Local energies for Rydberg atoms with blockade on a graph of five sites and five bonds

The bonds ⟨ij⟩ are 1–2, 2–3, 2–4, 2–5, 4–5. Each atom is 0 or 1 (excited, at energy δ), and bonded atoms are never both excited. Each allowed flip has amplitude −g. Enclose the lowest eigenvalue E₀ for
  (a) g = 1; δ = 2
  (b) g = 2 on site 2 and 1 elsewhere; δ = −3
  (c) g = 3; δ = −2

Bounds are rounded outwards (lower ones down, upper ones up). Percentages come from the rounded numbers as printed.

(a) No off-diagonal element is positive, so by Perron–Frobenius some ground state is nonnegative and has every symmetry. Up to the site permutations (1 3) and (4 5), the amplitudes (with their weights) are ψ₁ on 00000 (1), ψ₂ on 10000 (2), ψ₃ on 01000 (1), ψ₄ on 00010 (2), ψ₅ on 10100 (1), ψ₆ on 10010 (4), ψ₇ on 10110 (2). The weight w counts the configurations that share an amplitude. H is symmetric for the squared norm Σ wψ², and ⟨H⟩ = Σ wψ(Hψ)/Σ wψ². On the amplitudes, H acts as
  (Hψ)₁ = −2ψ₂ − ψ₃ − 2ψ₄
  (Hψ)₂ = −ψ₁ + 2ψ₂ − ψ₅ − 2ψ₆
  (Hψ)₃ = −ψ₁ + 2ψ₃
  (Hψ)₄ = −ψ₁ + 2ψ₄ − 2ψ₆
  (Hψ)₅ = −2ψ₂ + 4ψ₅ − 2ψ₇
  (Hψ)₆ = −ψ₂ − ψ₄ + 4ψ₆ − ψ₇
  (Hψ)₇ = −ψ₅ − 2ψ₆ + 6ψ₇
The row sums are −5, −2, 1, −1, 0, 1, 3, so E₀ ≥ −5 (Gershgorin).

For any positive ψ, the lowest level is a weighted average of the entry-by-entry ratios Hψ/ψ, as the overlap of ψ with that nonnegative ground state shows. So the least ratio is a lower bound (Barta), while ⟨H⟩ is an upper bound. ψ = (5, 2, 2, 2, 1, 1, 1) gives Hψ = (−10, −4, −1, −3, −2, −1, 3), with ratios −2, −2, −0.5, −1.5, −2, −1, 3. The least gives E₀ ≥ −2, and ⟨H⟩ = (−50 − 16 − 2 − 12 − 2 − 4 + 6)/(25 + 8 + 4 + 8 + 1 + 4 + 2) = −20/13 ≤ −1.5384.

ψ = (20, 8, 6, 7, 4, 3, 2) gives Hψ = (−36, −14, −8, −12, −4, −5, 2), with ratios of about −1.8, −1.75, −1.33, −1.71, −1, −1.67, 1. The least gives E₀ ≥ −9/5 = −1.8, and ⟨H⟩ = (−720 − 224 − 48 − 168 − 16 − 60 + 8)/(400 + 128 + 36 + 98 + 16 + 36 + 8) = −614/361 ≤ −1.7008.

ψ = (90, 35, 25, 31, 15, 13, 6) gives Hψ = (−157, −61, −40, −54, −22, −20, −5), with ratios of about −1.74, −1.74, −1.6, −1.74, −1.47, −1.54, −0.83. The least gives E₀ ≥ −157/90 ≥ −1.7445, and ⟨H⟩ = (−14130 − 4270 − 1000 − 3348 − 330 − 1040 − 60)/(8100 + 2450 + 625 + 1922 + 225 + 676 + 72) = −1727/1005 ≤ −1.7184.

Hence −1.7445 ≤ E₀ ≤ −1.7184, a gap of 1.5% of the trial energy's depth below the best unsymmetrized configuration (at 0). Numerically (uncertified) E₀ ≈ −1.7201, so the lower bound has 93% of the slack.

(b) Now
  (Hψ)₁ = −2ψ₂ − 2ψ₃ − 2ψ₄
  (Hψ)₂ = −ψ₁ − 3ψ₂ − ψ₅ − 2ψ₆
  (Hψ)₃ = −2ψ₁ − 3ψ₃
  (Hψ)₄ = −ψ₁ − 3ψ₄ − 2ψ₆
  (Hψ)₅ = −2ψ₂ − 6ψ₅ − 2ψ₇
  (Hψ)₆ = −ψ₂ − ψ₄ − 6ψ₆ − ψ₇
  (Hψ)₇ = −ψ₅ − 2ψ₆ − 9ψ₇
The row sums are −6, −7, −5, −6, −10, −9, −12, so E₀ ≥ −12.

ψ = (1, 2, 1, 1, 4, 2, 6) gives Hψ = (−8, −15, −5, −8, −40, −21, −62), with ratios of about −8, −7.5, −5, −8, −10, −10.5, −10.33. The least gives E₀ ≥ −21/2 = −10.5, and ⟨H⟩ = (−8 − 60 − 5 − 16 − 160 − 168 − 744)/(1 + 8 + 1 + 2 + 16 + 16 + 72) = −1161/116 ≤ −10.0086.

ψ = (2, 4, 1, 2, 11, 6, 19) gives Hψ = (−14, −37, −7, −20, −112, −61, −194), with ratios of about −7, −9.25, −7, −10, −10.18, −10.17, −10.21. The least gives E₀ ≥ −194/19 ≥ −10.2106, and ⟨H⟩ = (−28 − 296 − 7 − 80 − 1232 − 1464 − 7372)/(4 + 32 + 1 + 8 + 121 + 144 + 722) = −3493/344 ≤ −10.1540.

ψ = (5, 15, 2, 8, 48, 26, 85) gives Hψ = (−50, −150, −16, −81, −488, −264, −865), with ratios of about −10, −10, −8, −10.125, −10.17, −10.15, −10.18. The least gives E₀ ≥ −173/17 ≥ −10.1765, and ⟨H⟩ = (−250 − 4500 − 32 − 1296 − 23424 − 27456 − 147050)/(25 + 450 + 4 + 128 + 2304 + 2704 + 14450) ≤ −10.1673.

Hence −10.1765 ≤ E₀ ≤ −10.1673, a gap of 0.79% of the trial energy's depth below the best unsymmetrized configuration (at −9). Numerically E₀ ≈ −10.16767, so the lower bound has 96% of the slack.

(c) Now
  (Hψ)₁ = −6ψ₂ − 3ψ₃ − 6ψ₄
  (Hψ)₂ = −3ψ₁ − 2ψ₂ − 3ψ₅ − 6ψ₆
  (Hψ)₃ = −3ψ₁ − 2ψ₃
  (Hψ)₄ = −3ψ₁ − 2ψ₄ − 6ψ₆
  (Hψ)₅ = −6ψ₂ − 4ψ₅ − 6ψ₇
  (Hψ)₆ = −3ψ₂ − 3ψ₄ − 4ψ₆ − 3ψ₇
  (Hψ)₇ = −3ψ₅ − 6ψ₆ − 6ψ₇
The row sums are −15, −14, −5, −11, −16, −13, −15, so E₀ ≥ −16.

ψ = (4, 5, 1, 3, 6, 4, 5) gives Hψ = (−51, −64, −14, −42, −84, −55, −72), with ratios −12.75, −12.8, −14, −14, −14, −13.75, −14.4. The least gives E₀ ≥ −72/5 = −14.4, and ⟨H⟩ = (−204 − 640 − 14 − 252 − 504 − 880 − 720)/(16 + 50 + 1 + 18 + 36 + 64 + 50) = −3214/235 ≤ −13.6765.

ψ = (12, 15, 4, 10, 20, 13, 18) gives Hψ = (−162, −204, −44, −134, −278, −181, −246), with ratios of about −13.5, −13.6, −11, −13.4, −13.9, −13.92, −13.67. The least gives E₀ ≥ −181/13 ≥ −13.9231, and ⟨H⟩ = (−1944 − 6120 − 176 − 2680 − 5560 − 9412 − 8856)/(144 + 450 + 16 + 200 + 400 + 676 + 648) = −2482/181 ≤ −13.7127.

ψ = (46, 60, 12, 39, 82, 53, 73) gives Hψ = (−630, −822, −162, −534, −1126, −728, −1002), with ratios of about −13.70, −13.7, −13.5, −13.69, −13.73, −13.74, −13.73. The least gives E₀ ≥ −728/53 ≥ −13.7359, and ⟨H⟩ = (−28980 − 98640 − 1944 − 41652 − 92332 − 154336 − 146292)/(2116 + 7200 + 144 + 3042 + 6724 + 11236 + 10658) ≤ −13.7202.

Hence −13.7359 ≤ E₀ ≤ −13.7202, a gap of 0.20% of the trial energy's depth below the best unsymmetrized configuration (at −6). Numerically E₀ ≈ −13.7203, so the lower bound has over 99% of the slack.